Local-energy lower bounds in the Pᵉ sector of charges −3, −1, +5 with masses 1, 1, 6

Particles 1, 2 and 3 have charges −3, −1, +5 and masses 1, 1, 6, and move in continuous space. With ħ = 1,
H = p₁²/2 + p₂²/2 + p₃²/12 − 15/r₁ − 5/r₂ + 3/r₁₂,
where r₁ and r₂ are measured from particle 3 and p₃ = −p₁ − p₂.
The Pᵉ sector has L = 1 and even parity. It has no s orbitals, so its continuum starts at E∞ = −24.10714285…, the 2p energy of the pair (1, 3), whose reduced mass is 6/7. Bound the bottom E₁ of its spectrum from below without knowing any higher level, with gaps relative to the binding energy B = E∞ − E₁.

Bounds and the final range are rounded outwards (lower ends down, upper ends up). Gaps come from the printed numbers.

Barta's inequality. Every function of the sector with L_z = 1 is A times a function of r₁, r₂, r₁₂, with wⱼ = xⱼ + iyⱼ and A = w₁z₂ − z₁w₂. Take φ = N exp(−S) with N = A, which needn't be normalizable. Writing ψ = φf gives ⟨H⟩ = ∫ |φ|² Σᵢ|∇ᵢf|²/(2mᵢ) + ⟨Hφ/φ⟩, so E₁ is at least the infimum of the local energy Hφ/φ = V + Σᵢ(ΔᵢS − |∇ᵢS|² + 2∇ᵢS·∇ᵢN/N)/(2mᵢ), as the kinetic energy annihilates N. The poles of the potential V cancel if S's slope in each distance is exactly that pair's reduced mass times its attraction, divided by 1 plus the order of N's zero where that pair meets, here (6/7) × 15/2, (6/7) × 5/2 and −0.5 × 3/2. That gives S₀ = (45/7)r₁ + (15/7)r₂ − 0.75r₁₂ and, with θᵢ the angle at particle i,
Hφ/φ = −3063/112 + (135/28) cos θ₁ + (45/28) cos θ₂ − (225/98) cos θ₃.
This is least on a straight line, since a stationary triangle would need all three cosines' coefficients to share a strict sign. With particle 1, 2 or 3 in the middle it is −25761/784, −20721/784 or −14601/784, so E₁ ≥ −25761/784. Dropping the repulsion and p₃² gives −31.25, which is better. From above, 140 Hylleraas terms give E₁ ≤ −24.56689, which sets the scale B ≈ 0.4597.

Cubic corrections. Take S = S₀ + P/(ℓ² + r₁² + r₂²) with ℓ = 0.5, where the cubic P leaves those slopes unchanged wherever two particles meet. Hφ/φ is concave in P, so the best P solves a convex problem. Its terms were dropped one at a time, always the one least missed on a sample of triangles. The table admits them in the reverse order, and gives the best bound so far:
term added | E₁ ≥ | gap/B
r₂(r₁² − r₁₂²) | −25761/784 | 18
r₂² | −30 | 12
r₁³ | −29.84 | 11
[r₁r₂(r₁ + r₂ − r₁₂) + r₁₂(r₁² + r₂²)/2] | −27.74 | 6.9
r₁₂³ | −27.23 | 5.8
r₂³ | −26.85 | 5.0
r₁² | −26.06 | 3.2
r₁(r₂² − r₁₂²) | −25.205 | 1.4
r₁₂² | −25.132 | 1.2
r₁₂(r₁² − r₂²) | −25.123 | 1.2
With all the terms, ℓ = 0.2 gives −25.22, ℓ = 1 gives −25.361, ℓ = 3 gives −26.64 and ℓ = 6 gives −28.49.

Certificates. Clearing denominators turns Hφ/φ − E into a polynomial of degree 11, and its Bernstein coefficients are checked to be nonnegative on boxes of size and shape that cover all triangles, however large. With P's coefficients rounded, which can cost a little,
P = 0.12r₂² − 0.68r₂(r₁² − r₁₂²) proves E₁ ≥ −30.07;
P = 0.25r₂² − r₁³ − 0.24r₁₂³ − 0.71r₂(r₁² − r₁₂²) + 0.62[r₁r₂(r₁ + r₂ − r₁₂) + r₁₂(r₁² + r₂²)/2] proves E₁ ≥ −27.31;
P = 0.95r₁² + 0.75r₂² − 1.2r₁³ − 0.92r₂³ − 0.42r₁₂³ − 0.5r₁(r₂² − r₁₂²) − 0.93r₂(r₁² − r₁₂²) + 0.65[r₁r₂(r₁ + r₂ − r₁₂) + r₁₂(r₁² + r₂²)/2] proves E₁ ≥ −25.216. On a few triangles, the local energy of S₀ compares as follows with that for the last P, whose three parts use the unrounded slopes:
r₁, r₂, r₁₂ | Hφ/φ for S₀ | S's three slopes | V | terms linear in S | quadratic term | Hφ/φ
0.2, 0.4, 0.2 | −32.86 | 6.68, 2.24, −0.414 | −72.50 | 82.32 | −33.45 | −23.63
0.2, 0.4, 0.4 | −25.31 | 6.69, 2.40, −0.330 | −80.0000 | 87.2948 | −28.9685 | −21.6737
0.2, 0.4, 0.6 | −18.62 | 6.78, 2.74, −0.470 | −82.500 | 90.976 | −23.873 | −15.397
0.2, 1, 1.2 | −18.62 | 6.50, 1.66, −0.0790 | −77.50 | 78.69 | −23.84 | −22.65
0.4, 0.2, 0.2 | −26.43 | 6.43, 2.33, −0.490 | −47.50 | 53.51 | −28.06 | −22.05
0.4, 0.6, 0.8 | −22.05 | 6.27, 2.11, −0.205 | −42.08 | 41.55 | −23.79 | −24.32
0.6, 0.8, 1 | −23.17 | 5.92, 1.85, −0.0772 | −28.25 | 26.32 | −22.05 | −23.98
1, 0.4, 0.8 | −24.88 | 5.37, 2.28, −0.249 | −23.75 | 23.77 | −20.17 | −20.15

What holds the cubic bound down at ℓ = 0.5. The dual optimum (uncertified) is a distribution over the triangles where Hφ/φ is least. Each row merges nearby triangles and shows the heaviest:
weight | r₁, r₂, r₁₂
48% | 0.34, 1.02, 1.15
41% | infinitely large, as 0.07 : 0.98 : 1.00
6% | 0.384, 0.384, ≈ 0 (flat)
2% | infinitely large, as 1.00 : 1.00 : ≈ 0 (flat)
2% | ≈ 0, 1.01, 1.01 (flat)
1% | all others

Higher degrees. Take S = S₀ + P/(ℓ² + r₁² + r₂²)ⁿ, with P of degree 2n + 1 and ℓ from a coarse scan:
n | coefficients | ℓ | E₁ ≥ | gap/B | seconds
1 | 10 | 0.5 | −25.123 | 1.2 | 1
2 | 40 | 0.5 | −24.5943 | 0.060 | 9
3 | 98 | 0.8 | −24.56994 | 0.0066 | 50
So −24.56994 ≤ E₁ ≤ −24.56689. The binding energy lies between 0.45974 and 0.46280.